Uncertainty principles compared for a quartic-plus-octic potential in three dimensions

(a) A particle in three dimensions has H = −∇² + V with V = 4r⁸ + r⁴/4 (ħ²/2m = 1). E₀ is its lowest energy. Find which inequalities for the kinetic energy T bound E₀, and how well.
(b) E₀ is its lowest energy with angular momentum ℓ = 2. The rest is as in (a).
(c) E₀ is its lowest energy with angular momentum ℓ = 3. The rest is as in (a).

Bounds are rounded outwards (lower ones down, upper ones up). Gaps and percentages come from the rounded numbers as printed.

(a) The ground state has no node, so work among radial states. Here ∇²ψ = ψ″ + 2ψ′/r, with weight r².

The radial field r^q has divergence (q + 2)r^(q − 1), so Cauchy–Schwarz gives 4T⟨r^(2q)⟩ ≥ (q + 2)²⟨r^(q − 1)⟩². The power means ⟨r^k⟩^(1/k) grow with k.

Hardy, q = −1. T ≥ (1/4)⟨1/r²⟩, so H ≥ U = 4r⁸ + r⁴/4 + 1/(4r²), and
  r²(U − 3/4) = 4r¹⁰ + r⁶/4 − 3r²/4 + 1/4 = (r² − 5/12)²(4r⁶ + 10r⁴/3 + 7r²/3 + 5879/4344) + (121/9774)(r² − 97/88)² ≥ 0
gives E₀ ≥ 3/4 = 0.75.

Coulomb, q = 0. With s = 1/⟨1/r⟩, T ≥ 1/s², while ⟨r⁸⟩ ≥ s⁸ and ⟨r⁴⟩ ≥ s⁴. So ⟨H⟩ ≥ F = 4s⁸ + s⁴/4 + 1/s², and
  s²(F − 13/6) = 4s¹⁰ + s⁶/4 − 13s²/6 + 1 = s²(s² − 1/2)²(4s⁴ + 4s² + 13/4) + (9/4)(s² − 2/3)² + s²/48 ≥ 0
gives E₀ ≥ 13/6 > 2.16.

Heisenberg, q = 1. With s = √⟨r²⟩, T ≥ 9/(4s²), while ⟨r⁸⟩ ≥ s⁸ and ⟨r⁴⟩ ≥ s⁴. So ⟨H⟩ ≥ F = 4s⁸ + s⁴/4 + 9/(4s²), and
  s²(F − 17/4) = 4s¹⁰ + s⁶/4 − 17s²/4 + 9/4 = (s² − 2/3)²(4s⁶ + 16s⁴/3 + 67s²/12 + 81/16) + 5s⁴/432 + s²/54 ≥ 0
gives E₀ ≥ 17/4 = 4.25.

Upper bound. The mean energy of any trial state is at least E₀. The state ψ = e^(−ar²/2) has ⟨rⁿ⁺²⟩/⟨rⁿ⟩ = (n + 3)/(2a), and kinetic energy 3a/2. So ⟨H⟩ = 3a/2 + 945/(4a⁴) + 15/(16a²), which has a minimum near a = 3.65, and a = 4 gives E₀ ≤ 6 + 945/1024 + 15/256 = 7149/1024 < 6.99.

A more flexible state does better. Take ψ = (1 + 2r²)φ with φ = e^(−5r²/2), so that ψ′/φ = −10r³ − r. Averaging over the normalized φ², ⟨rⁿ⁺²⟩/⟨rⁿ⟩ = (n + 3)/10, so ⟨r²⟩ = 3/10, ⟨r⁴⟩ = 3/20, ⟨r⁶⟩ = 21/200, ⟨r⁸⟩ = 189/2000, ⟨r¹⁰⟩ = 2079/20000 and ⟨r¹²⟩ = 27027/200000. Then
  norm = ⟨4r⁴ + 4r² + 1⟩ = 3/5 + 6/5 + 1 = 14/5
  kinetic = ⟨100r⁶ + 20r⁴ + r²⟩ = 21/2 + 3 + 3/10 = 69/5
  potential = ⟨16r¹² + 16r¹⁰ + 5r⁸ + r⁶ + r⁴/4⟩ = 27027/12500 + 2079/1250 + 189/400 + 21/200 + 3/80 = 111009/25000
and E₀ ≤ (69/5 + 111009/25000)/(14/5) < 6.52.

So 4.25 ≤ E₀ ≤ 6.52, a gap of 36% of the zero-point energy. Numerically (uncertified) E₀ ≈ 6.358. On the same scale the lower bounds 0.75, 2.16 and 4.25 miss it by 88%, 66% and 33%, and the upper bounds 6.99 and 6.52 by 9.9% and 2.5%.

(b) Writing ψ = r²Yf(r), with Y a spherical harmonic, makes f a radial function in 7 dimensions, with ∇²f = f″ + 6f′/r and weight r⁶.

The radial field r^q has divergence (q + 6)r^(q − 1), so Cauchy–Schwarz gives 4T⟨r^(2q)⟩ ≥ (q + 6)²⟨r^(q − 1)⟩².

Hardy, q = −1. T ≥ (25/4)⟨1/r²⟩, so H ≥ U = 4r⁸ + r⁴/4 + 25/(4r²), and
  r²(U − 755/81) = 4r¹⁰ + r⁶/4 − 755r²/81 + 25/4 = (r² − 5/6)²(4r⁶ + 20r⁴/3 + 368r²/45 + 9) + 73r⁶/180 ≥ 0
gives E₀ ≥ 755/81 > 9.3.

Coulomb, q = 0. With s = 1/⟨1/r⟩, T ≥ 9/s², while ⟨r⁸⟩ ≥ s⁸ and ⟨r⁴⟩ ≥ s⁴. So ⟨H⟩ ≥ F = 4s⁸ + s⁴/4 + 9/s², and
  s²(F − 205/16) = 4s¹⁰ + s⁶/4 − 205s²/16 + 9 = s²(s² − 7/8)²(4s⁴ + 7s² + 151/16) + (357/32)(s² − 1207/1344)² + 6175/2752512 ≥ 0
gives E₀ ≥ 205/16 > 12.8.

Heisenberg, q = 1. With s = √⟨r²⟩, T ≥ 49/(4s²), while ⟨r⁸⟩ ≥ s⁸ and ⟨r⁴⟩ ≥ s⁴. So ⟨H⟩ ≥ F = 4s⁸ + s⁴/4 + 49/(4s²), and
  s²(F − 49/3) = 4s¹⁰ + s⁶/4 − 49s²/3 + 49/4 = s²(s² − 11/12)²(4s⁴ + 22s²/3 + 31/3) + (2761/216)(s² − 10807/11044)² + 98447/9542016 ≥ 0
gives E₀ ≥ 49/3 > 16.3.

Upper bound. The state f = e^(−ar²/2) has ⟨rⁿ⁺²⟩/⟨rⁿ⟩ = (n + 7)/(2a), and kinetic energy 7a/2. So ⟨H⟩ = 7a/2 + 9009/(4a⁴) + 63/(16a²), which has a minimum near a = 4.83, and a = 5 gives E₀ ≤ 35/2 + 9009/2500 + 63/400 < 21.3.

So 16.3 ≤ E₀ ≤ 21.3, a gap of 25% of the height above the bottom of the well. Numerically (uncertified) E₀ ≈ 20.20. On the same scale the lower bounds 9.3, 12.8 and 16.3 miss it by 54%, 37% and 19%, and the upper by 5.4%.

(c) Writing ψ = r³Yf(r), with Y a spherical harmonic, makes f a radial function in 9 dimensions, with ∇²f = f″ + 8f′/r and weight r⁸.

The radial field r^q has divergence (q + 8)r^(q − 1), so Cauchy–Schwarz gives 4T⟨r^(2q)⟩ ≥ (q + 8)²⟨r^(q − 1)⟩².

Hardy, q = −1. T ≥ (49/4)⟨1/r²⟩, so H ≥ U = 4r⁸ + r⁴/4 + 49/(4r²), and
  r²(U − 16) = 4r¹⁰ + r⁶/4 − 16r² + 49/4 = (r² − 1)²(4r⁶ + 8r⁴ + 49r²/4 + 167/32) + (361/32)(r² − 15/19)² ≥ 0
gives E₀ ≥ 16.

Coulomb, q = 0. With s = 1/⟨1/r⟩, T ≥ 16/s², while ⟨r⁸⟩ ≥ s⁸ and ⟨r⁴⟩ ≥ s⁴. So ⟨H⟩ ≥ F = 4s⁸ + s⁴/4 + 16/s², and
  s²(F − 20) = 4s¹⁰ + s⁶/4 − 20s² + 16 = (s² − 1)²(4s⁶ + 8s⁴ + 12s² + 16) + s⁶/4 ≥ 0
gives E₀ ≥ 20.

Heisenberg, q = 1. With s = √⟨r²⟩, T ≥ 81/(4s²), while ⟨r⁸⟩ ≥ s⁸ and ⟨r⁴⟩ ≥ s⁴. So ⟨H⟩ ≥ F = 4s⁸ + s⁴/4 + 81/(4s²), and
  s²(F − 97/4) = 4s¹⁰ + s⁶/4 − 97s²/4 + 81/4 = (s² − 1)²(4s⁶ + 8s⁴ + 49s²/4 + 17/4) + (49/4)(s² − 8/7)² ≥ 0
gives E₀ ≥ 97/4 > 24.2.

Upper bound. The state f = e^(−ar²/2) has ⟨rⁿ⁺²⟩/⟨rⁿ⟩ = (n + 9)/(2a), and kinetic energy 9a/2. So ⟨H⟩ = 9a/2 + 19305/(4a⁴) + 99/(16a²), which has a minimum near a = 5.35, and a = 5 gives E₀ ≤ 45/2 + 3861/500 + 99/400 = 60939/2000 < 30.5.

So 24.2 ≤ E₀ ≤ 30.5, a gap of 22% of the height above the bottom of the well. Numerically (uncertified) E₀ ≈ 28.96. On the same scale the lower bounds 16.0, 20.0 and 24.2 miss it by 45%, 31% and 16%, and the upper by 5.3%.